Raising a lower bound with T1 and T2 operators, a few at a time: 4 electrons in 4 orbitals of pyridazine

Pyridazine (C₄H₄N₂, SMILES c1ccnnc1, with its heavy atoms numbered from the left). Bond lengths in Å: C1–C2 1.38; C2–C3 1.39; C2–H8 1.08. We keep 4 electrons in 4 localized RHF/6-31G orbitals, and freeze the other 38. Filled in the mean field: 1 = σ(C2–H8), 2 = π(C1–C2–C3). Empty: 3 = π*(C1–C2–C3), 4 = σ*(C2–H8).

Let a_p and b_p remove an up and a down electron from orbital p, and E_pq = a_p†a_q + b_p†b_q. Then H = Σ h_pq E_pq + ½ Σ (pq|rs) (E_pq E_rs − δ_qr E_ps) is defined by these rounded integrals, with h_pq = h_qp and (pq|rs) = (qp|rs) = (rs|pq). Any others are set to zero. That can drop small repulsion integrals, apart from their mean field, which we add to h. With that and the rounding, this H is only a model of the active space. Energies are in millihartree.
h11 = −2128, h22 = −1539, h33 = −1249, h44 = −1211, h14 = −142, h23 = 278
(11|11) = 695, (11|22) = 363, (11|33) = 400, (11|44) = 649, (22|22) = 388, (22|33) = 405, (22|44) = 358, (33|33) = 443, (33|44) = 396, (44|44) = 657
(12|12) = 18, (13|13) = 28, (14|14) = 160, (23|23) = 99, (24|24) = 12, (34|34) = 20
(11|14) = 8, (11|23) = −125, (22|14) = 73, (22|23) = −51, (33|14) = 91, (33|23) = −62, (44|14) = −10, (44|23) = −121
(12|13) = −22, (12|24) = 12, (12|34) = −16, (13|24) = −15, (13|34) = 21, (14|23) = −41, (24|34) = −15

E₀ is the lowest energy of this finite-basis H for N↑ = 2 up and N↓ = 2 down electrons. Write u_p = a_p†a_p and d_p = b_p†b_p for the occupations. ⟨H⟩ is linear in the moments, the expectation values of normal-ordered products, which make up the reduced density matrices (RDMs). As H is real, we can take the state to be real, so that a product and its adjoint have the same moment. We also average every state over exchanging up and down, so that ⟨d1⟩ = ⟨u1⟩ and so on. Minimizing ⟨H⟩ over all values of the moments that meet a chosen set of necessary conditions is a semidefinite program, and gives a lower bound (the variational 2-RDM method, or bootstrap).

The N-representability conditions that we impose are:
- Sum rules: ⟨(N↑ − 2)X⟩ = ⟨(N↓ − 2)X⟩ = 0, where X is 1, a_p†a_q or b_p†b_q.
- The square O†O has ⟨O†O⟩ ≥ 0 for every real combination O of the operators in a chosen basis, so that their moment matrix ⟨A†B⟩ is positive semidefinite. It has a block for each way of changing N↑ and N↓, up to exchanging them: a†a (with b†b and 1), a†b, aa, ba, a†a†, a†b†, a and a†. Complete blocks give the P (pair), Q (hole pair) and G (particle–hole) conditions.

For a cubic operator O, the three-body terms cancel in the anticommutator {O†, O} = O†O + OO†, which we take as its square. So ⟨{O†, O}⟩ ≥ 0 is one more condition on the same moments (Erdahl). Cubic operators in the basis get blocks of their own, with entries ⟨{A†, B}⟩. The blocks are a†aa (with b†ba) and b†aa, which if complete give the T2 condition, and aaa and baa, which give T1.

This H is small enough to diagonalize, so we do that first. To make a trial state, we take the main kets of the exact lowest state, and optimize and round their amplitudes. This trial state, which we don't normalize, gives an upper bound. In its kets, pq creates the singlet pair a_p†b_q† + a_q†b_p†, and pp creates a_p†b_p†.
ψ = 1000|11 22⟩ − 125|11 33⟩ − 88|22 44⟩ − 17|12 34⟩ − 16|22 33⟩ + 12|33 44⟩ + 9|14 23⟩ − 5|11 44⟩
Its energy is U ≈ −4865.062, and its correlation energy, counted from its first ket, is 30. The orbitals hold 1.98, 1.97, 0.03 and 0.02 electrons. By the gap we mean U minus the lower bound, and by a gain or loss a rise or fall of the lower bound. We also use E₀ to judge our progress and decide when to stop.

We start with every linear and quadratic operator in the basis. The bound is then −4866.476.

At each step we look for single operators or small groups that would rule out the current minimizer, and shortlist them, mainly by cheap estimates that use ψ. We try each candidate by solving again, and keep the one that raises the bound most per operator. Those that we show or work through are picked afterwards: the winner, and a sample that favours large gains and violations. Choices are made before rounding, and ties or very near ties are broken arbitrarily. Gains, losses and computed bounds follow from the rounded gaps, so a very small gain or loss shows as zero. Moments, matrix entries, weights and other diagnostics are each rounded from unrounded values, so they can disagree in the last digits, or show as zero when small. Numbers are computed in floating point unless they are called proved. Proved bounds are rounded outwards, and the windows between them come from the printed numbers, as do percentages. By the minimizer we mean the optimal moments, taken near their analytic centre if they aren't unique.

The dual solution is a certificate: it writes ⟨H⟩ as the bound plus nonnegative terms, such as weighted squares. A term's slack is its value in ψ, so the slacks add up to the gap and show where the bound, or ψ, falls short. In a tight certificate, an operator's square can therefore have a large weight only if the operator nearly annihilates ψ. A certificate's split into squares isn't unique, so squares that we quote in different places can come from different splits. If a square averages to −v at the minimizer, forcing it up to zero should raise the bound by about kv²/2, where k is its stiffness. A new operator often gains more than that, since it allows other squares too. One extra solve gives the stiffness of every square: 1/k = gᵀ(∇²Φ)⁻¹g, where g is the gradient of that average with respect to the independent moments, and Φ = −μ Σ log det is the interior-point solver's barrier, summed over the blocks and scalar inequalities, at the central path's point with μ = gap/200.

Step 1. The gap is 1.414. We try 22 candidates, and show 9.
Terms with most slack, taking at most one from each block: the square of a3†a4 + b3†b4 + 0.98 a1†a2 + 0.98 b1†b2 + … with weight 29 has 0.43; the square of b4a1 − b1a4 − 0.1 b3a2 + 0.1 b2a3 with weight 238 has 0.12.
(a) The minimizer has ⟨u3⟩ = 0.0175 (0.0166 in ψ) and ⟨u2u3⟩ = 0.0001 (0.0005 in ψ). For A = b2a3a2,
⟨{A†, A}⟩ = 1 − 2⟨u2⟩ − ⟨u3⟩ + ⟨u2u3⟩ + ⟨u2d2⟩ + ⟨u2d3⟩ = −0.00012
So O = A has ⟨{O†, O}⟩ = −0.00012, against 0.00027 in ψ.
Adding b2a3a2 would give the enlarged matrix the lowest eigenvalue −0.00012, whose eigenvector's square has stiffness 1600000, which suggests a gain of 0.012. It gains 0.014.
(b) The minimizer has ⟨a1†b3†b4a2⟩ = 0.0047 (0.0035 in ψ; coefficient −64 in ⟨H⟩, counting every term with this moment) and ⟨u1u4⟩ = 0.00001 (0.00031 in ψ). For A = b1†a4a1, B = b1†a3a2 and C = b2†a3a1,
⟨{A†, A}⟩ = ⟨u1⟩ + ⟨u1u4⟩ − ⟨u1d1⟩ − ⟨u1d4⟩ = 0.0000
⟨{A†, B}⟩ = ⟨a1†a4†a3a2⟩ = 0.0000, ⟨{B†, B}⟩ = ⟨u1⟩ − ⟨u1d2⟩ − ⟨u1d3⟩ + ⟨u2u3⟩ = 0.000
⟨{A†, C}⟩ = −⟨a1†b3†b4a2⟩ = −0.0047, ⟨{B†, C}⟩ = −⟨a1†b1†b2a2⟩ = −0.002, ⟨{C†, C}⟩ = ⟨u2⟩ + ⟨u1u3⟩ − ⟨u1d2⟩ − ⟨u2d3⟩ = 0.022
So O = A + 0.3B + 0.2C has ⟨{O†, O}⟩ = −0.0012, against 0.00001 in ψ.
Adding b1†a4a1, b1†a3a2 and b2†a3a1 would give eigenvalue −0.0011 and stiffness 1700000, so we expect 1.0. They gain 0.584, and separately they gain 0.003, 0.000 and 0.000.
(c) The minimizer has ⟨a1†a3†a4a2⟩ = 0.0066 (0.0054 in ψ; coefficient 100 in ⟨H⟩) and ⟨a1†b3†b4a2⟩ = 0.0047 (0.0035 in ψ; coefficient −64 in ⟨H⟩). For A = b1†b2a1, B = b4†b3a1 and C = a4†a3a1,
⟨{A†, A}⟩ = ⟨u1⟩ − ⟨u1u2⟩ − ⟨u1d1⟩ + ⟨u1d2⟩ = 0.0010
⟨{A†, B}⟩ = ⟨a1†a3†a4a2⟩ = 0.0066, ⟨{B†, B}⟩ = ⟨u4⟩ + ⟨u1d3⟩ − ⟨u1d4⟩ − ⟨u3u4⟩ = 0.022
⟨{A†, C}⟩ = ⟨a1†b3†b4a2⟩ = 0.0047, ⟨{B†, C}⟩ = ⟨a3†b4†b3a4⟩ = 0.001, ⟨{C†, C}⟩ = ⟨u4⟩ + ⟨u1u3⟩ − ⟨u1u4⟩ − ⟨u3u4⟩ = 0.023
So O = A − 0.3B − 0.2C has ⟨{O†, O}⟩ = −0.0018, against 0.00040 in ψ.
Adding a4†a3a1, b1†b2a1 and b4†b3a1 would give eigenvalue −0.0017 and stiffness 400000, so we expect 0.58. They gain 0.475, though none of them helps alone.
Gains from other candidates: a2†a3a1, b2†b1a3 and b3†b4a3 → 0.387; b1†a4a1, b2†a3a1 and b2†a4a2 → 0.546; b4†a3a2 → 0.014; b1a4a1, b1a3a2 and b2a4a2 → 0.584; b4a4a1 → 0.014; b1a3a2 and b2a4a2 → 0.360.
We keep b1†a4a1, b1†a3a2 and b2†a3a1.

Step 2. The gap is 0.830. We try 22 candidates, and show 10.
(a) The minimizer has ⟨a1†b1†b3a3⟩ = −0.032 (−0.016 in ψ; coefficient 56 in ⟨H⟩). For A = b1†a3a2 and B = b3†a2a1,
⟨{A†, A}⟩ = ⟨u1⟩ − ⟨u1d2⟩ − ⟨u1d3⟩ + ⟨u2u3⟩ = 0.0003
⟨{A†, B}⟩ = ⟨a1†b1†b3a3⟩ = −0.032, ⟨{B†, B}⟩ = ⟨u3⟩ + ⟨u1u2⟩ − ⟨u1d3⟩ − ⟨u2d3⟩ = 0.98
So O = A + 0.03B has ⟨{O†, O}⟩ = −0.00074, against 0.00021 in ψ.
Adding b3†a2a1 would give eigenvalue −0.0010 and stiffness 230000, so we expect 0.12. It gains 0.231.
(b) The minimizer has ⟨a1†a3†a4a2⟩ = 0.0070 (0.0054 in ψ; coefficient 100 in ⟨H⟩) and ⟨u4⟩ = 0.0094 (0.0087 in ψ). For A = b1a4a2 and B = b1a3a1,
⟨{A†, A}⟩ = 1 − ⟨u1⟩ − ⟨u2⟩ − ⟨u4⟩ + ⟨u1d2⟩ + ⟨u1d4⟩ + ⟨u2u4⟩ = 0.0008
⟨{A†, B}⟩ = ⟨a1†a3†a4a2⟩ = 0.0070, ⟨{B†, B}⟩ = 1 − 2⟨u1⟩ − ⟨u3⟩ + ⟨u1u3⟩ + ⟨u1d1⟩ + ⟨u1d3⟩ = 0.021
So O = A − 0.3B has ⟨{O†, O}⟩ = −0.0015, against 0.00013 in ψ.
Adding b1a3a1 and b1a4a2 would give eigenvalue −0.0013 and stiffness 320000, so we expect 0.27. They gain 0.307, though neither helps alone.
(c) The minimizer has ⟨a1†a3†a4a2⟩ = 0.0070 (0.0054 in ψ; coefficient 100 in ⟨H⟩) and ⟨u2u4⟩ = 0.0075 (0.0082 in ψ). For A = b2†a4a2 and B = b2†a3a1,
⟨{A†, A}⟩ = ⟨u2⟩ + ⟨u2u4⟩ − ⟨u2d2⟩ − ⟨u2d4⟩ = 0.0008
⟨{A†, B}⟩ = ⟨a1†a3†a4a2⟩ = 0.0070, ⟨{B†, B}⟩ = ⟨u2⟩ + ⟨u1u3⟩ − ⟨u1d2⟩ − ⟨u2d3⟩ = 0.021
So O = A − 0.3B has ⟨{O†, O}⟩ = −0.0015, against 0.00013 in ψ.
Adding b2†a4a2 would give eigenvalue −0.0016 and stiffness 320000, so we expect 0.41. It gains 0.324.
Gains from other candidates: b2†b1a4 and b3†b4a4 → 0.220; b2†a4a1 → 0.021; b4†a3a2 → 0.055; b3a2a1 → 0.012; b2a3a1 and b2a4a2 → 0.297; b4a4a1 → 0.037; b2a3a2 → 0.021.
We keep b2†a4a2, which takes two electrons from π(C1–C2–C3) and σ*(C2–H8) and puts one into π(C1–C2–C3).

Step 3. The gap is 0.506. We try 23 candidates, and show 9.
Slack in each block or other part of the certificate, leaving out any that rounds to zero: a†a 0.27, a†b 0.03, aa 0.01, ba 0.08, a†a† 0.01, a†b† 0.05, b†aa 0.06.
Terms with most slack: the square of a1†a4 + b1†b4 + 0.46 u3 − 0.92 + … with weight 301 has 0.12; the square of b4a1 − b1a4 − 0.11 b3a2 + 0.11 b2a3 with weight 99 has 0.05.
(a) The minimizer has ⟨u3⟩ = 0.0171 (0.0166 in ψ) and ⟨a1†b4†b2a3⟩ = 0.0007 (0.0002 in ψ; coefficient −60 in ⟨H⟩). For A = b1a4a3 and B = b3a3a2,
⟨{A†, A}⟩ = 1 − ⟨u1⟩ − ⟨u3⟩ − ⟨u4⟩ + ⟨u1d3⟩ + ⟨u1d4⟩ + ⟨u3u4⟩ = −0.0001
⟨{A†, B}⟩ = −⟨a1†b4†b2a3⟩ = −0.00066, ⟨{B†, B}⟩ = 1 − ⟨u2⟩ − 2⟨u3⟩ + ⟨u2u3⟩ + ⟨u2d3⟩ + ⟨u3d3⟩ = 0.0003
So O = A + 0.7B has ⟨{O†, O}⟩ = −0.00088, against 0.000034 in ψ.
Adding b3a3a2 and b1a4a3 would give eigenvalue −0.00059 and stiffness 720000, so we expect 0.13. They gain 0.102, and separately they gain 0.000 and 0.014.
(b) For A = b1†a2a1 and B = b4†a4a2,
⟨{A†, A}⟩ = ⟨u1⟩ + ⟨u1u2⟩ − ⟨u1d1⟩ − ⟨u1d2⟩ = −0.00011
⟨{A†, B}⟩ = ⟨a1†b4†b1a4⟩ = 0.00065, ⟨{B†, B}⟩ = ⟨u4⟩ + ⟨u2u4⟩ − ⟨u2d4⟩ − ⟨u4d4⟩ = 0.0015
So O = A − 0.4B has ⟨{O†, O}⟩ = −0.00039, against 0.000004 in ψ.
Adding b1†a2a1 and b4†a4a2 would give eigenvalue −0.00034 and stiffness 1800000, so we expect 0.10. They gain 0.089, and separately they gain 0.014 and 0.000.
(c) The minimizer has ⟨u3d4⟩ = 0.0020 (0.0011 in ψ) and ⟨a1†b4†b2a3⟩ = 0.0007 (0.0002 in ψ; coefficient −60 in ⟨H⟩). For A = b3†a4a3 and B = b1†a3a2,
⟨{A†, A}⟩ = ⟨u3⟩ + ⟨u3u4⟩ − ⟨u3d3⟩ − ⟨u3d4⟩ = 0.0000
⟨{A†, B}⟩ = ⟨a1†b4†b2a3⟩ = 0.00066, ⟨{B†, B}⟩ = ⟨u1⟩ − ⟨u1d2⟩ − ⟨u1d3⟩ + ⟨u2u3⟩ = 0.0003
So O = A − 0.8B has ⟨{O†, O}⟩ = −0.00086, against 0.000038 in ψ.
Adding b3†a4a3 would give eigenvalue −0.00057 and stiffness 740000, so we expect 0.12. It gains 0.113.
Gains from other candidates: b2†a2a1 → 0.010; b3†a2a1 → 0.152; b4†a4a1 → 0.013; b3a2a1 → 0.001; b4a4a1 and b2a4a3 → 0.081; b1a4a3 → 0.014.
We keep b3†a2a1, which takes two electrons from σ(C2–H8) and π(C1–C2–C3) and puts one into π*(C1–C2–C3). The new certificate has b3†a2a1 in the square of b1†a3a2 − 0.55 b1†a4a1 + 0.33 b2†a4a2 + 0.02 b3†a2a1 + …, with weight 590, and its cross terms with b3†a2a1 supply 23 of the coefficient 56 of ⟨a1†b1†b3a3⟩ in ⟨H⟩.

Step 4. The gap is 0.354. We try 22 candidates, and show 8.
Terms with most slack: the square of a1†a4 + b1†b4 + 0.49 u3 − 0.98 + … with weight 262 has 0.11.
(a) The minimizer has ⟨u3⟩ = 0.0171 (0.0166 in ψ) and ⟨u1d3⟩ = 0.01533 (0.01559 in ψ). For A = b1a4a3 and B = b4a3a1,
⟨{A†, A}⟩ = 1 − ⟨u1⟩ − ⟨u3⟩ − ⟨u4⟩ + ⟨u1d3⟩ + ⟨u1d4⟩ + ⟨u3u4⟩ = −0.00012
⟨{A†, B}⟩ = −⟨a1†b4†b1a4⟩ = −0.00065, ⟨{B†, B}⟩ = 1 − ⟨u1⟩ − ⟨u3⟩ − ⟨u4⟩ + ⟨u1u3⟩ + ⟨u1d4⟩ + ⟨u3d4⟩ = 0.0015
So O = A + 0.3B has ⟨{O†, O}⟩ = −0.00038, against 0.000003 in ψ.
Adding b4a3a1 and b1a4a3 would give eigenvalue −0.00034 and stiffness 1400000, so we expect 0.081. They gain 0.066, and separately they gain 0.000 and 0.009.
(b) The minimizer has ⟨u3⟩ = 0.0171 (0.0166 in ψ) and ⟨a1†b4†b2a3⟩ = 0.0006 (0.0002 in ψ; coefficient −60 in ⟨H⟩). For A = b1a4a3 and B = b3a3a2,
⟨{A†, A}⟩ = 1 − ⟨u1⟩ − ⟨u3⟩ − ⟨u4⟩ + ⟨u1d3⟩ + ⟨u1d4⟩ + ⟨u3u4⟩ = −0.0001
⟨{A†, B}⟩ = −⟨a1†b4†b2a3⟩ = −0.00057, ⟨{B†, B}⟩ = 1 − ⟨u2⟩ − 2⟨u3⟩ + ⟨u2u3⟩ + ⟨u2d3⟩ + ⟨u3d3⟩ = 0.0002
So O = A + 0.7B has ⟨{O†, O}⟩ = −0.00080, against 0.000034 in ψ.
Adding b3a3a2 and b1a4a3 would give eigenvalue −0.00053 and stiffness 550000, so we expect 0.077. They gain 0.066, and separately they gain 0.000 and 0.009.
(c) The minimizer has ⟨d2a2†a3⟩ = −0.0030 (0.0000 in ψ; coefficient −204 in ⟨H⟩) and ⟨a1†b1†b3a2⟩ = 0.00025 (0.00000 in ψ; coefficient −88 in ⟨H⟩). For A = b1†a3a2, B = b2†a2a1 and C = b2†a3a1,
⟨{A†, A}⟩ = ⟨u1⟩ − ⟨u1d2⟩ − ⟨u1d3⟩ + ⟨u2u3⟩ = 0.00040
⟨{A†, B}⟩ = ⟨a1†b1†b3a2⟩ = 0.00025, ⟨{B†, B}⟩ = ⟨u2⟩ + ⟨u1u2⟩ − ⟨u1d2⟩ − ⟨u2d2⟩ = 0.00015
⟨{A†, C}⟩ = −⟨a1†b1†b2a2⟩ = −0.0028, ⟨{B†, C}⟩ = ⟨u1a2†a3⟩ − ⟨d2a2†a3⟩ = 0.0006, ⟨{C†, C}⟩ = ⟨u2⟩ + ⟨u1u3⟩ − ⟨u1d2⟩ − ⟨u2d3⟩ = 0.022
So O = A − 0.9B + 0.2C has ⟨{O†, O}⟩ = −0.00038, against 0.00036 in ψ.
Adding b2†a2a1 would give eigenvalue −0.00031 and stiffness 460000, so we expect 0.022. It gains 0.029.
Gains from other candidates: b3†a3a1 → 0.043; b3†a3a1 and b3†a4a2 → 0.053; b3†a4a3 → 0.076; b4†a4a1 → 0.012; b4a2a1 and b2a3a2 → 0.076.
We keep b3†a4a3, which takes two electrons from π*(C1–C2–C3) and σ*(C2–H8) and puts one into π*(C1–C2–C3). The new certificate has b3†a4a3 in the square of b1†a3a2 − 0.48 b3†a4a3 − 0.31 b2†a4a2 + 0.15 b2†a3a1 + …, with weight 360, and its cross terms with b3†a4a3 supply −53 of the coefficient −164 of ⟨a1†b3†b2a4⟩ in ⟨H⟩.

Step 5. The gap is 0.278. We try 23 candidates, and show 7.
(a) For A = b4a2a1 and B = b1a4a2,
⟨{A†, A}⟩ = 1 − ⟨u1⟩ − ⟨u2⟩ − ⟨u4⟩ + ⟨u1u2⟩ + ⟨u1d4⟩ + ⟨u2d4⟩ = −0.00010
⟨{A†, B}⟩ = −⟨a1†b4†b1a4⟩ = −0.00048, ⟨{B†, B}⟩ = 1 − ⟨u1⟩ − ⟨u2⟩ − ⟨u4⟩ + ⟨u1d2⟩ + ⟨u1d4⟩ + ⟨u2u4⟩ = 0.0016
So O = A + 0.3B has ⟨{O†, O}⟩ = −0.00024, against 0.000003 in ψ.
Adding b4a2a1 and b1a4a2 would give eigenvalue −0.00023 and stiffness 1400000, so we expect 0.037. They gain 0.019, and separately they gain 0.004 and 0.000.
(b) The minimizer has ⟨a1†b1†b3a2⟩ = 0.00030 (0.00000 in ψ; coefficient −88 in ⟨H⟩). For A = b2†a2a1 and B = b1†a3a2,
⟨{A†, A}⟩ = ⟨u2⟩ + ⟨u1u2⟩ − ⟨u1d2⟩ − ⟨u2d2⟩ = 0.00000
⟨{A†, B}⟩ = ⟨a1†b1†b3a2⟩ = 0.00030, ⟨{B†, B}⟩ = ⟨u1⟩ − ⟨u1d2⟩ − ⟨u1d3⟩ + ⟨u2u3⟩ = 0.00033
So O = A − 0.6B has ⟨{O†, O}⟩ = −0.00024, against 0.00026 in ψ.
Adding b2†a2a1 would give eigenvalue −0.00040 and stiffness 560000, so we expect 0.045. It gains 0.035.
(c) The minimizer has ⟨a1†b1†b3a2⟩ = 0.00030 (0.00000 in ψ; coefficient −88 in ⟨H⟩). For A = b1†a3a2, B = b1†a4a1, C = b3†a3a1 and D = b3†a2a1,
⟨{A†, A}⟩ = ⟨u1⟩ − ⟨u1d2⟩ − ⟨u1d3⟩ + ⟨u2u3⟩ = 0.000330
⟨{A†, B}⟩ = ⟨a1†a4†a3a2⟩ = 0.000375, ⟨{B†, B}⟩ = ⟨u1⟩ + ⟨u1u4⟩ − ⟨u1d1⟩ − ⟨u1d4⟩ = 0.00057
⟨{A†, C}⟩ = −⟨a1†b1†b3a2⟩ = −0.00030, ⟨{B†, C}⟩ = −⟨a1†b3†b4a3⟩ = 0.00031, ⟨{C†, C}⟩ = ⟨u3⟩ + ⟨u1u3⟩ − ⟨u1d3⟩ − ⟨u3d3⟩ = 0.0018
⟨{A†, D}⟩ = ⟨a1†b1†b3a3⟩ = −0.0175, ⟨{B†, D}⟩ = −⟨a1†b2†b4a3⟩ = −0.0173, ⟨{C†, D}⟩ = ⟨u1a2†a3⟩ − ⟨d3a2†a3⟩ = −0.002, ⟨{D†, D}⟩ = ⟨u3⟩ + ⟨u1u2⟩ − ⟨u1d3⟩ − ⟨u2d3⟩ = 0.97
So O = A − 0.4B + 0.2C + 0.01D has ⟨{O†, O}⟩ = −0.00010, against 0.000057 in ψ.
Adding b3†a3a1 would give eigenvalue −0.00012 and stiffness 3400000, so we expect 0.024. It gains 0.036.
Gains from other candidates: b3†a4a2 → 0.005; b4†a4a1 → 0.021; b1a2a1 and b3a3a2 → 0.011; b4a2a1 and b1a3a1 → 0.015.
We keep b3†a3a1, which takes two electrons from σ(C2–H8) and π*(C1–C2–C3) and puts one into π*(C1–C2–C3).

Step 6. The gap is 0.242. We try 22 candidates, and show 9.
Terms with most slack: the square of a1†a4 + b1†b4 + 0.34 u3 − 0.66 + … with weight 354 has 0.09.
(a) The minimizer has ⟨d2a1†a4⟩ = −0.0015 (0.0000 in ψ; coefficient 292 in ⟨H⟩) and ⟨d3a1†a4⟩ = −0.0005 (0.0000 in ψ; coefficient 364 in ⟨H⟩). For A = b2†a4a2, B = b1†a3a2, C = b4†a3a2 and D = b2†a3a1,
⟨{A†, A}⟩ = ⟨u2⟩ + ⟨u2u4⟩ − ⟨u2d2⟩ − ⟨u2d4⟩ = 0.00161
⟨{A†, B}⟩ = −⟨a1†b4†b3a2⟩ = −0.00064, ⟨{B†, B}⟩ = ⟨u1⟩ − ⟨u1d2⟩ − ⟨u1d3⟩ + ⟨u2u3⟩ = 0.00034
⟨{A†, C}⟩ = −⟨a2†b3†b4a4⟩ = −0.00017, ⟨{B†, C}⟩ = ⟨a1†a4⟩ − ⟨d2a1†a4⟩ − ⟨d3a1†a4⟩ = 0.00014, ⟨{C†, C}⟩ = ⟨u4⟩ + ⟨u2u3⟩ − ⟨u2d4⟩ − ⟨u3d4⟩ = 0.00034
⟨{A†, D}⟩ = ⟨a1†a3†a4a2⟩ = 0.00598, ⟨{B†, D}⟩ = −⟨a1†b1†b2a2⟩ = −0.00260, ⟨{C†, D}⟩ = −⟨a1†b4†b2a2⟩ = 0.00022, ⟨{D†, D}⟩ = ⟨u2⟩ + ⟨u1u3⟩ − ⟨u1d2⟩ − ⟨u2d3⟩ = 0.0229
So O = A − 0.8B + 0.8C − 0.4D has ⟨{O†, O}⟩ = −0.00031, against 0.00032 in ψ.
Adding b4†a3a2 would give eigenvalue −0.00021 and stiffness 360000, so we expect 0.008. It gains 0.024.
(b) For A = b2†a2a1 and B = b3†a3a1,
⟨{A†, A}⟩ = ⟨u2⟩ + ⟨u1u2⟩ − ⟨u1d2⟩ − ⟨u2d2⟩ = 0.00001
⟨{A†, B}⟩ = −⟨a2†b3†b2a3⟩ = −0.00048, ⟨{B†, B}⟩ = ⟨u3⟩ + ⟨u1u3⟩ − ⟨u1d3⟩ − ⟨u3d3⟩ = 0.0018
So O = A + 0.3B has ⟨{O†, O}⟩ = −0.00012, against 0.000003 in ψ.
Adding b2†a2a1 would give eigenvalue −0.00023 and stiffness 520000, so we expect 0.014. It gains 0.018.
(c) For A = b4a2a1 and B = b1a4a2,
⟨{A†, A}⟩ = 1 − ⟨u1⟩ − ⟨u2⟩ − ⟨u4⟩ + ⟨u1u2⟩ + ⟨u1d4⟩ + ⟨u2d4⟩ = −0.00009
⟨{A†, B}⟩ = −⟨a1†b4†b1a4⟩ = −0.00049, ⟨{B†, B}⟩ = 1 − ⟨u1⟩ − ⟨u2⟩ − ⟨u4⟩ + ⟨u1d2⟩ + ⟨u1d4⟩ + ⟨u2u4⟩ = 0.0015
So O = A + 0.3B has ⟨{O†, O}⟩ = −0.00025, against 0.000003 in ψ.
Adding b4a2a1 and b1a4a2 would give eigenvalue −0.00023 and stiffness 930000, so we expect 0.025. They gain 0.014, and separately they gain 0.002 and 0.000.
Gains from other candidates: b1†a4a3, b2†a4a1 and b3†a4a1 → 0.047; b4†a4a1 → 0.023; b1a2a1 and b3a3a2 → 0.008; b4a2a1 → 0.002; b4a2a1 and b2a4a1 → 0.014; b4a2a1 and b4a4a3 → 0.006.
We keep b4†a3a2, which takes two electrons from π(C1–C2–C3) and π*(C1–C2–C3) and puts one into σ*(C2–H8). Since b4†a3a2 takes an electron from the nearly empty π*(C1–C2–C3), and its adjoint takes an electron from the nearly empty σ*(C2–H8), both nearly annihilate ψ, and its square averages to only 0.0003 there. The new certificate has b4†a3a2 in the square of b1†a3a2 + 0.67 b1†a4a1 − 0.35 b2†a4a2 − 0.22 b4†a3a2 + …, with weight 558, and its cross terms with b4†a3a2 supply 244 of the coefficient 364 of ⟨d3a1†a4⟩ in ⟨H⟩.

Step 7. The gap is 0.218. We try 22 candidates, and show 8.
add | lowest eigenvector of the enlarged matrix | eigenvalue −v | eigenvector's square in ψ | k | kv²/2 | gain
b1†a2a1, b3†a4a1 | 0.8 b1†a2a1 + 0.6 b3†a4a1 | −0.00010 | 0.000023 | 3100000 | 0.016 | 0.014
b2†a2a1 | 0.8 b2†a2a1 − 0.5 b1†a3a2 − 0.3 b1†a4a1 + 0.1 b2†a4a2 + … | −0.00020 | 0.000028 | 840000 | 0.017 | 0.031
b2†a4a3 | 0.8 b1†a3a2 + 0.4 b2†a4a2 + 0.3 b4†a3a2 − 0.007 b2†a4a3 + … | −0.000020 | 0.0000088 | 16000000 | 0.003 | 0.008
b3†a4a2 | 0.7 b1†a3a2 + 0.5 b3†a3a1 + 0.3 b3†a4a3 − 0.2 b3†a4a2 + … | −0.00016 | 0.000042 | 1500000 | 0.019 | 0.034
b4a2a1 | b4a2a1 | −0.000072 | 0.00016 | 900000 | 0.002 | 0.002
b4a2a1, b1a3a1 | b4a2a1 + 0.08 b1a3a1 | −0.00021 | 0.000005 | 1100000 | 0.024 | 0.016
b4a2a1, b1a4a2 | b4a2a1 + 0.3 b1a4a2 | −0.00021 | 0.000004 | 1200000 | 0.026 | 0.020
b2a4a1, b3a4a1, b1a4a3 | 0.8 b1a4a3 − 0.4 b2a4a1 + 0.4 b3a4a1 | −0.00021 | 0.00011 | 830000 | 0.018 | 0.043
We keep b3†a4a2, which takes two electrons from π(C1–C2–C3) and σ*(C2–H8) and puts one into π*(C1–C2–C3). The new certificate has b3†a4a2 in the square of b1†a3a2 − 0.3 b1†a4a1 − 0.2 b4†a3a2 − 0.05 b3†a4a2 + …, with weight 844, and its cross terms with b3†a4a2 supply 82 of the coefficient 84 of ⟨a1†b4†b3a3⟩ in ⟨H⟩.

Step 8. The gap is 0.184. We try 22 candidates, and show 9.
(a) The minimizer has ⟨d2a2†a3⟩ = −0.0028 (0.0000 in ψ; coefficient −204 in ⟨H⟩). For A = b2†a4a2, B = b4†a4a1, C = b2†a3a1 and D = b3†a4a2,
⟨{A†, A}⟩ = ⟨u2⟩ + ⟨u2u4⟩ − ⟨u2d2⟩ − ⟨u2d4⟩ = 0.001566
⟨{A†, B}⟩ = −⟨a1†b2†b4a2⟩ = 0.000009, ⟨{B†, B}⟩ = ⟨u4⟩ + ⟨u1u4⟩ − ⟨u1d4⟩ − ⟨u4d4⟩ = 0.000602
⟨{A†, C}⟩ = ⟨a1†a3†a4a2⟩ = 0.00589, ⟨{B†, C}⟩ = −⟨a2†b4†b3a4⟩ = −0.00004, ⟨{C†, C}⟩ = ⟨u2⟩ + ⟨u1u3⟩ − ⟨u1d2⟩ − ⟨u2d3⟩ = 0.0230
⟨{A†, D}⟩ = ⟨a2†a3⟩ − ⟨d2a2†a3⟩ − ⟨d4a2†a3⟩ = 0.00054, ⟨{B†, D}⟩ = −⟨a1†b3†b4a2⟩ = −0.00355, ⟨{C†, D}⟩ = 0, ⟨{D†, D}⟩ = ⟨u3⟩ + ⟨u2u4⟩ − ⟨u2d3⟩ − ⟨u3d4⟩ = 0.0229
So O = A − B − 0.26C − 0.2D has ⟨{O†, O}⟩ = −0.00010, against 0.00011 in ψ.
Adding b4†a4a1 would give eigenvalue −0.00012 and stiffness 850000, so we expect 0.006. It gains 0.025.
(b) The minimizer has ⟨u3d4⟩ = 0.00129 (0.00108 in ψ). For A = b4†a3a2, B = b3†a4a2 and C = b2†a4a3,
⟨{A†, A}⟩ = ⟨u4⟩ + ⟨u2u3⟩ − ⟨u2d4⟩ − ⟨u3d4⟩ = 0.000272
⟨{A†, B}⟩ = −⟨a3†b3†b4a4⟩ = −0.00212, ⟨{B†, B}⟩ = ⟨u3⟩ + ⟨u2u4⟩ − ⟨u2d3⟩ − ⟨u3d4⟩ = 0.0229
⟨{A†, C}⟩ = ⟨a2†b2†b4a4⟩ = −0.0053, ⟨{B†, C}⟩ = −⟨a2†b2†b3a3⟩ = 0.1234, ⟨{C†, C}⟩ = ⟨u2⟩ − ⟨u2d3⟩ − ⟨u2d4⟩ + ⟨u3u4⟩ = 0.97
So O = A + 0.2B − 0.02C has ⟨{O†, O}⟩ = −0.000047, against 0.0000018 in ψ.
Adding b2†a4a3 would give eigenvalue −0.000085 and stiffness 2600000, so we expect 0.009. It gains 0.017.
Gains from other candidates: b1†a2a1 and b4†a3a1 → 0.017; b2†a2a1 → 0.019; b4a2a1 → 0.001; b4a2a1 and b1a3a1 → 0.022; b4a2a1 and b1a4a2 → 0.026; b4a3a1 and b1a4a3 → 0.016; b4a4a2 and b1a4a3 → 0.017.
We keep b4†a4a1, which takes two electrons from σ(C2–H8) and σ*(C2–H8) and puts one into σ*(C2–H8). The new certificate has b4†a4a1 in the square of b1†a4a1 + 0.44 b4†a4a1 − 0.35 b4†a3a2 + 0.1 b3†a4a2 + …, with weight 534, and its cross terms with b4†a4a1 supply −47 of the coefficient −64 of ⟨a1†b3†b4a2⟩ in ⟨H⟩.

Step 9. The gap is 0.159. We try 22 candidates, and show 9.
Slack by part: a†a 0.101, a†b 0.008, ba 0.020, a†b† 0.016, b†aa 0.014.
(a) For A = b4†a3a2, B = b3†a4a2 and C = b2†a4a3,
⟨{A†, A}⟩ = ⟨u4⟩ + ⟨u2u3⟩ − ⟨u2d4⟩ − ⟨u3d4⟩ = 0.00021
⟨{A†, B}⟩ = −⟨a3†b3†b4a4⟩ = −0.00209, ⟨{B†, B}⟩ = ⟨u3⟩ + ⟨u2u4⟩ − ⟨u2d3⟩ − ⟨u3d4⟩ = 0.0229
⟨{A†, C}⟩ = ⟨a2†b2†b4a4⟩ = −0.0055, ⟨{B†, C}⟩ = −⟨a2†b2†b3a3⟩ = 0.123, ⟨{C†, C}⟩ = ⟨u2⟩ − ⟨u2d3⟩ − ⟨u2d4⟩ + ⟨u3u4⟩ = 0.97
So O = A + 0.2B − 0.02C has ⟨{O†, O}⟩ = −0.000086, against 0.0000018 in ψ.
Adding b2†a4a3 would give eigenvalue −0.00013 and stiffness 2800000, so we expect 0.024. It gains 0.031.
(b) For A = b4a2a1 and B = b2a4a1,
⟨{A†, A}⟩ = 1 − ⟨u1⟩ − ⟨u2⟩ − ⟨u4⟩ + ⟨u1u2⟩ + ⟨u1d4⟩ + ⟨u2d4⟩ = −0.00001
⟨{A†, B}⟩ = ⟨a2†b4†b2a4⟩ = −0.00032, ⟨{B†, B}⟩ = 1 − ⟨u1⟩ − ⟨u2⟩ − ⟨u4⟩ + ⟨u1u4⟩ + ⟨u1d2⟩ + ⟨u2d4⟩ = 0.0005
So O = A + 0.5B has ⟨{O†, O}⟩ = −0.00021, against less than 0.000001 in ψ.
Adding b4a2a1 and b2a4a1 would give eigenvalue −0.00016 and stiffness 1100000, so we expect 0.014. They gain 0.020, and separately they gain 0.000 and 0.000.
(c) The minimizer has ⟨u3⟩ = 0.0170 (0.0166 in ψ). For A = b1a4a3 and B = b4a3a1,
⟨{A†, A}⟩ = 1 − ⟨u1⟩ − ⟨u3⟩ − ⟨u4⟩ + ⟨u1d3⟩ + ⟨u1d4⟩ + ⟨u3u4⟩ = 0.00002
⟨{A†, B}⟩ = −⟨a1†b4†b1a4⟩ = −0.00048, ⟨{B†, B}⟩ = 1 − ⟨u1⟩ − ⟨u3⟩ − ⟨u4⟩ + ⟨u1u3⟩ + ⟨u1d4⟩ + ⟨u3d4⟩ = 0.0015
So O = A + 0.3B has ⟨{O†, O}⟩ = −0.00013, against 0.000003 in ψ.
Adding b4a3a1 and b1a4a3 would give eigenvalue −0.00012 and stiffness 4400000, so we expect 0.032. They gain 0.029, though neither helps alone.
Gains from other candidates: b4a2a1 and b1a3a1 → 0.020; b4a2a1, b2a4a1 and b1a4a3 → 0.029; b4a2a1 and b1a4a2 → 0.024; b1a3a1 and b1a4a2 → 0.011; b2a4a1, b3a4a1 and b1a4a3 → 0.036; b3a4a1 and b1a4a3 → 0.017.
We keep b2†a4a3, which takes two electrons from π*(C1–C2–C3) and σ*(C2–H8) and puts one into π(C1–C2–C3). To see why b3†a4a2 and b2†a4a3 go together, note that (b3†a4a2)†|11 33⟩ = −(b2†a4a3)†|11 22⟩. These kets have amplitudes −125 and 1000 in ψ, so they cancel in the adjoint of b3†a4a2 − 0.12 b2†a4a3. Its square averages to 0.0073 in ψ, against 0.023 for b3†a4a2 alone.

Step 10. The gap is 0.128. We try 22 candidates, and show 8.
Terms with most slack: the square of a1†a4 + b1†b4 − 0.16 a2†a3 + 0.19 + … with weight 490 has 0.066.
(a) For A = b4a2a1 and B = b1a3a1,
⟨{A†, A}⟩ = 1 − ⟨u1⟩ − ⟨u2⟩ − ⟨u4⟩ + ⟨u1u2⟩ + ⟨u1d4⟩ + ⟨u2d4⟩ = 0.00010
⟨{A†, B}⟩ = ⟨a1†b3†b2a4⟩ = −0.00199, ⟨{B†, B}⟩ = 1 − 2⟨u1⟩ − ⟨u3⟩ + ⟨u1u3⟩ + ⟨u1d1⟩ + ⟨u1d3⟩ = 0.023
So O = A + 0.1B has ⟨{O†, O}⟩ = −0.000068, against 0.000012 in ψ.
Adding b4a2a1 and b1a3a1 would give eigenvalue −0.000075 and stiffness 1600000, so we expect 0.005. They gain 0.007, though neither helps alone.
(b) For A = b4a2a1 and B = b2a4a1,
⟨{A†, A}⟩ = 1 − ⟨u1⟩ − ⟨u2⟩ − ⟨u4⟩ + ⟨u1u2⟩ + ⟨u1d4⟩ + ⟨u2d4⟩ = 0.00010
⟨{A†, B}⟩ = ⟨a2†b4†b2a4⟩ = −0.00034, ⟨{B†, B}⟩ = 1 − ⟨u1⟩ − ⟨u2⟩ − ⟨u4⟩ + ⟨u1u4⟩ + ⟨u1d2⟩ + ⟨u2d4⟩ = 0.00054
So O = A + 0.5B has ⟨{O†, O}⟩ = −0.00011, against less than 0.000001 in ψ.
Adding b4a2a1 and b2a4a1 would give eigenvalue −0.000091 and stiffness 1300000, so we expect 0.005. They gain 0.010, though neither helps alone.
(c) For A = b2†a2a1 and B = b4†a4a1,
⟨{A†, A}⟩ = ⟨u2⟩ + ⟨u1u2⟩ − ⟨u1d2⟩ − ⟨u2d2⟩ = 0.000140
⟨{A†, B}⟩ = −⟨a2†b4†b2a4⟩ = 0.000342, ⟨{B†, B}⟩ = ⟨u4⟩ + ⟨u1u4⟩ − ⟨u1d4⟩ − ⟨u4d4⟩ = 0.00058
So O = A − 0.5B has ⟨{O†, O}⟩ = −0.000057, against 0.0000005 in ψ.
Adding b2†a2a1 would give eigenvalue −0.000075 and stiffness 4600000, so we expect 0.013. It gains 0.020.
Gains from other candidates: b2†a3a2, b3†a3a2 and b4†a4a3 → 0.014; b1a2a1 and b3a3a2 → 0.000; b4a2a1 and b2a3a2 → 0.001; b3a3a1 and b2a4a3 → 0.002; b3a3a2 and b1a4a3 → 0.001.
We keep b2†a2a1, which takes two electrons from σ(C2–H8) and π(C1–C2–C3) and puts one into π(C1–C2–C3).

With 12 operators added, the bound is −4865.170 and the gap is 0.108. We stop here, because little is left to gain in this way.

To judge what completing one block would gain, we can add up kv²/2 over the negative eigenvectors that it would have at the last minimizer:
block | lowest eigenvalue | Σ kv²/2 | gain
a†aa | −0.00027 | 0.10 | 0.078
b†aa | −0.00024 | 0.021 | 0.034
aaa | 0 | 0 | 0.000
baa | −0.00024 | 0.021 | 0.034
Completing every cubic block would leave a gap of 0.030.

Call an orbital full if it holds over 1.5 electrons in ψ, empty if under 0.5, and otherwise half-full. This is what the bound loses when a whole class of operators is taken out of the basis, leaving aside the constant and any linear operators:
takes electrons from | puts them into | operators | loss
empty, full | full | 4 | 0.181
full, full | full | 1 | 0.020
empty, empty | full | 1 | 0.036
full, full | empty | 1 | 0.019
empty, full | empty | 4 | 0.135
empty, empty | empty | 1 | 0.022

The sum-of-squares certificate for the conditions that we chose, rounded to rational numbers and verified in exact arithmetic, proves E₀ ≥ −4865.171. These are some of its main squares:
weight | operator | slack
772 | a1†a4 + 0.28 b1†b4 − 0.1 a2†a3 + 0.09 b4†b1 + … | 0.044
711 | b1†b4 + 0.09 a4†a1 − 0.08 b2†b3 + 0.06 + … | 0.027
730 | b1†a3a2 − 0.21 b4†a4a1 + 0.17 b4†a3a2 + 0.15 b3†a3a1 + … | 0.001
605 | b4†a3a2 + 0.17 b2†a4a2 + 0.17 b3†a4a2 − 0.13 b2†a2a1 + … | 0.0003
380 | b4†a4a1 + 0.62 b1†a4a1 − 0.45 b2†a4a2 + 0.27 b2†a3a1 + … | 0.001
174 | b2†a2a1 − 0.89 b3†a4a3 + 0.76 b1†a4a1 − 0.62 b3†a3a1 + … | 0.004
Note that a1†a4|22 44⟩ = b4†b1|11 22⟩. These kets have amplitudes −88 and 1000 in ψ, so they cancel in a1†a4 + 0.088 b4†b1. Its square averages to 0.00074 in ψ, against 0.0084 for a1†a4 alone.
Note that b1†b4|22 44⟩ = a4†a1|11 22⟩. These kets have amplitudes −88 and 1000 in ψ, so they cancel in b1†b4 + 0.088 a4†a1. Its square averages to 0.00074 in ψ, against 0.0084 for b1†b4 alone.
Since b1†a3a2 puts an electron into the nearly full σ(C2–H8), and its adjoint puts an electron into the nearly full π(C1–C2–C3), both nearly annihilate ψ, and its square averages to only 0.0003 there.

With the trial state, we have proved −4865.171 ≤ E₀ ≤ −4865.062, a window of 0.109, or 0.36% of ψ's correlation energy. Our earlier diagonalization gave E₀ ≈ −4865.090, so the lower bound is off by 0.081 and the upper by 0.028.